A lower bound worked in full for H₂PPH, (3e, 3o)

The model geometry is C1, with these bond lengths in Å: P1–P2 2.19; P1–H1 1.43; P2–H2 1.42; P2–H3 1.42. Angles: H2–P2–P1 96°, H3–P2–P1 99°, H1–P1–P2 92°. Dihedrals: H2–P2–P1–H1 160°, H3–P2–P1–H1 64°. H is the Coulomb Hamiltonian of 3 electrons in the 3 natural orbitals of a doublet CASSCF/def2-SVP solution, with 15 inner orbitals kept full.

Orbitals (main atomic weights):
1: σ(P1–H1); H1 1s 48%, P1 3p 47%
2: P1 3p
3: σ*(P1–H1); H1 1s 48%, P1 3p 41%

With E_pq = Σ_σ a†_pσ a_qσ, and leaving out the constant energy of the nuclei and inner orbitals, H = Σ h_pq E_pq + ½ Σ (pq|rs)(E_pq E_rs − δ_qr E_ps). The integrals below, rounded to whole millihartrees (mEh), define this finite model, whose lower bounds say nothing about the continuum. Those not related to them by permutation symmetry are zero.
h₁₁ = −1441, h₂₂ = −1018, h₃₃ = −799, h₁₂ = 2, h₁₃ = 44, h₂₃ = −4
(11|11) = 557, (22|22) = 402, (33|33) = 565, (11|22) = 341, (11|33) = 541, (22|33) = 349
(12|12) = 16, (13|13) = 141, (23|23) = 19
(11|12) = −3, (11|13) = −87, (11|23) = 3, (12|13) = 3, (12|22) = 1, (12|23) = 14, (12|33) = −4, (13|22) = 49, (13|23) = −3, (13|33) = −101, (23|33) = 3

Enclose its lowest doublet energy E by a trial state and a certificate short enough to check.

Energy bounds are rounded outwards (lower ones down, upper ones up), and floors on eigenvalues and the certificate's constant are rounded down. Gaps come from the printed energies.

The determinant Φ with occupations |210⟩ has E₀ = 2h₁₁ + h₂₂ + (11|11) + 2(11|22) − (12|12) = −2677. These orthogonal functions have its spin:
E₃₁²Φ/2, with coupling to Φ (13|13) = 141, lies −2h₁₁ + 2h₃₃ − (11|11) + (33|33) − 2(11|22) + 2(22|33) + (12|12) − (23|23) = 1305 above it
E₃₂E₂₁Φ, with squared norm 2 and coupling to Φ h₁₃ + (11|13) + (12|23) + (13|22) = 20
On Φ and these, H − E₀ has the lower triangle [0; 141, 1305; 20, −36, 1181]. The coefficients 1, −0.11, −0.02 give E ≤ −2677 − 15.7155/1.0129 ≤ −2692.51. Full CI, which is numerically exact, gives E ≤ −2692.740, so the correlation energy E₀ − E is 15.740 mEh.

On 3 electrons, H is a sum over pairs of K = (h + h′)/2 + v, where h and h′ act on the pair's two electrons and v is their repulsion. A doublet has on average 1.5 singlet and 1.5 triplet pairs. Each costs at least K's lowest eigenvalue for its spin (the D condition). The normalized pair 11 has 2×(−1441)/2 + 557 = −884.0, and 12 has (−1441 − 1018)/2 + 341 ± 16. Here are K's blocks, as rounded lower triangles, each with a floor on its eigenvalues that was proved by exact elimination.
Singlet 11, 12, 13, 22, 23, 33: [−884.0; −2.8, −872.5; −91.9, 4.0, −438.0; 16.0, 2.8, 19.8, −616.0; 4.2, 85.0, −6.0, −2.8, −540.5; 141.0, −4.2, −111.7, 19.0, 1.4, −234.0] ≥ −924.0
Triplet 12, 13, 23: [−904.5; −2.0, −720.0; −57.0, 0, −578.5] ≥ −914.2
So E ≥ −1.5×924.0 − 1.5×914.2 = −2757.3, a gap of 410% of the correlation energy.

Holes give the Q condition. The full shell has the Fock elements F₁₁ = −1441 + 557 + 2×341 − 16 + 2×541 − 141 = 723, F₂₂ = −1018 + 402 + 2×341 − 16 + 2×349 − 19 = 729, F₃₃ = −799 + 565 + 2×541 − 141 + 2×349 − 19 = 1386, F₁₂ = −5, F₁₃ = −60 and F₂₃ = 2, and the energy tr(h + F) = −420. Its 3 holes have −F for h and the same repulsion, and form 1.5 singlet and 1.5 triplet pairs.
Singlet 11, 12, 13, 22, 23, 33: [−166.0; −0.7, −369.0; −80.6, 5.0, −372.5; 16.0, 4.9, 19.8, −327.0; 4.2, 93.0, −4.5, −1.4, −689.5; 141.0, −4.2, −100.4, 19.0, 2.8, −821.0] ≥ −864.9
Triplet 12, 13, 23: [−401.0; −1.0, −654.5; −65.0, 1.5, −727.5] ≥ −740.0
So E ≥ −420 − 1.5×864.9 − 1.5×740.0 ≥ −2827.4, a gap of 856%.

Subtracting squares first does better. Let γ_pq = ⟨E_pq⟩ and Γ_pq,rs = Σ_στ ⟨a†_pσ a†_qτ a_sτ a_rσ⟩ = Γ_qp,sr = Γ_rs,pq in a real state, so that ⟨H⟩ = Σ h_pq γ_pq + ½ Σ (pr|qs) Γ_pq,rs. ‖B‖² is ⟨B†B⟩ summed over any spin components, P†_pq = a†_p↑a†_q↓ + a†_q↑a†_p↓ (one term if p = q), and σ_pq = a†_p σ a_q with Pauli's matrices.
s₁ = ‖P†₁₃ − 0.68P†₁₁ − 0.07P†₃₃‖² = 2.4673 − 1.4624γ₁₁ − 1.0049γ₃₃ + 1.5γ₁₃ + 0.2312Γ₁₁,₁₁ + Γ₁₃,₁₃ + Γ₁₃,₃₁ + 0.00245Γ₃₃,₃₃ − 1.36Γ₁₁,₁₃ + 0.0476Γ₁₁,₃₃ − 0.14Γ₁₃,₃₃
s₂ = ‖P†₁₁ + 0.69P†₁₃ − 0.14P†₁₂ + 0.11P†₃₃‖² = 2.0035 − 1.4957γ₁₁ − 0.0196γ₂₂ − 0.4882γ₃₃ + 0.28γ₁₂ − 1.5318γ₁₃ + 0.1932γ₂₃ + 0.5Γ₁₁,₁₁ + 0.0196Γ₁₂,₁₂ + 0.0196Γ₁₂,₂₁ + 0.4761Γ₁₃,₁₃ + 0.4761Γ₁₃,₃₁ + 0.00605Γ₃₃,₃₃ − 0.28Γ₁₁,₁₂ + 1.38Γ₁₁,₁₃ + 0.11Γ₁₁,₃₃ − 0.1932Γ₁₂,₁₃ − 0.1932Γ₁₂,₃₁ − 0.0308Γ₁₂,₃₃ + 0.1518Γ₁₃,₃₃
s₃ = ‖P†₂₂ + 0.23P†₁₁‖² = 1.0529 − 0.0529γ₁₁ − γ₂₂ + 0.02645Γ₁₁,₁₁ + 0.5Γ₂₂,₂₂ + 0.23Γ₁₁,₂₂
s₄ = ‖σ₁₃ − 0.11σ₃₁ − 0.04σ₂₂ − 0.01σ₂₁‖² = 0.0366γ₁₁ + 0.0048γ₂₂ + 3γ₃₃ + 0.0024γ₁₂ − 0.0002Γ₁₂,₁₂ − 0.0001Γ₁₂,₂₁ − 2.0242Γ₁₃,₁₃ − 1.0121Γ₁₃,₃₁ − 0.0048Γ₂₂,₂₂ + 0.06Γ₁₁,₂₃ + 0.66Γ₁₁,₃₃ − 0.0044Γ₁₂,₁₃ − 0.0024Γ₁₂,₂₂ + 0.1424Γ₁₂,₂₃ − 0.0022Γ₁₂,₃₁ + 0.0712Γ₁₂,₃₂

In ⟨H⟩ − 192s₁ − 21.8s₂ − 58.7s₃ − 172.5s₄, these coefficients change:
constant: −2.4673×192 − 2.0035×21.8 − 1.0529×58.7 ≥ −579.21
γ₁₁: −1441 + 1.4624×192 + 1.4957×21.8 + 0.0529×58.7 − 0.0366×172.5 ≈ −1130.82
γ₂₂: −1018 + 0.0196×21.8 + 58.7 − 0.0048×172.5 ≈ −959.7
γ₃₃: −799 + 1.0049×192 + 0.4882×21.8 − 3×172.5 ≈ −1112.92
γ₁₂: 4 − 0.28×21.8 − 0.0024×172.5 ≈ −2.52
γ₁₃: 88 − 1.5×192 + 1.5318×21.8 ≈ −166.61
γ₂₃: −8 − 0.1932×21.8 ≈ −12.21
Γ₁₁,₁₁: 278.5 − 0.2312×192 − 0.5×21.8 − 0.02645×58.7 ≈ 221.66
Γ₁₂,₁₂: 341 − 0.0196×21.8 + 0.0002×172.5 ≈ 340.61
Γ₁₂,₂₁: 16 − 0.0196×21.8 + 0.0001×172.5 ≈ 15.59
Γ₁₃,₁₃: 541 − 192 − 0.4761×21.8 + 2.0242×172.5 ≈ 687.8
Γ₁₃,₃₁: 141 − 192 − 0.4761×21.8 + 1.0121×172.5 ≈ 113.21
Γ₂₂,₂₂: 201 − 0.5×58.7 + 0.0048×172.5 ≈ 172.48
Γ₃₃,₃₃: 282.5 − 0.00245×192 − 0.00605×21.8 ≈ 281.9
Γ₁₁,₁₂: −6 + 0.28×21.8 ≈ 0.1
Γ₁₁,₁₃: −174 + 1.36×192 − 1.38×21.8 ≈ 57.04
Γ₁₁,₂₂: 16 − 0.23×58.7 ≈ 2.5
Γ₁₁,₂₃: 6 − 0.06×172.5 = −4.35
Γ₁₁,₃₃: 141 − 0.0476×192 − 0.11×21.8 − 0.66×172.5 ≈ 15.61
Γ₁₂,₁₃: 6 + 0.1932×21.8 + 0.0044×172.5 ≈ 10.97
Γ₁₂,₂₂: 2 + 0.0024×172.5 ≈ 2.41
Γ₁₂,₂₃: 28 − 0.1424×172.5 ≈ 3.44
Γ₁₂,₃₁: 6 + 0.1932×21.8 + 0.0022×172.5 ≈ 10.59
Γ₁₂,₃₂: 98 − 0.0712×172.5 ≈ 85.72
Γ₁₂,₃₃: −6 + 0.0308×21.8 ≈ −5.33
Γ₁₃,₃₃: −202 + 0.14×192 − 0.1518×21.8 ≈ −178.43
Sharing each, unrounded, among its equal moments gives new integrals, and a new K.
Singlet 11, 12, 13, 22, 23, 33: [−687.51; −0.82, −689.06; −18.57, 7.73, −320.87; 2.50, 0.82, 19.80, −614.74; −3.08, 2.93, −7.63, −4.32, −668.31; 15.61, −3.77, −185.07, 19.00, −0.07, −549.12] ≥ −689.70
Triplet 12, 13, 23: [−720.24; −2.86, −547.28; 0.51, −1.63, −706.31] ≥ −720.31
So E ≥ −579.21 − 1.5×689.70 − 1.5×720.31 ≥ −2694.23, a gap of 9.5%, and with the short trial state −2694.23 ≤ E ≤ −2692.51.

What each square buys, with the weights optimized afresh each time:
square | E ≥ with those up to it | E ≥ with all but it
s₁ | −2711.9 | −2754.2
s₂ | −2709.4 | −2697.3
s₃ | −2706.0 | −2709.4
s₄ | −2694.3 | −2706.0

A semidefinite program over all squares of aa, a†a† and a†a (DQG) certifies −2692.937 (a gap of 1.3%, in 0.04 s). Adding T1 and T2′, the sums of two squares of cubic operators whose three-electron terms cancel, gives −2692.741 (exact but for rounding).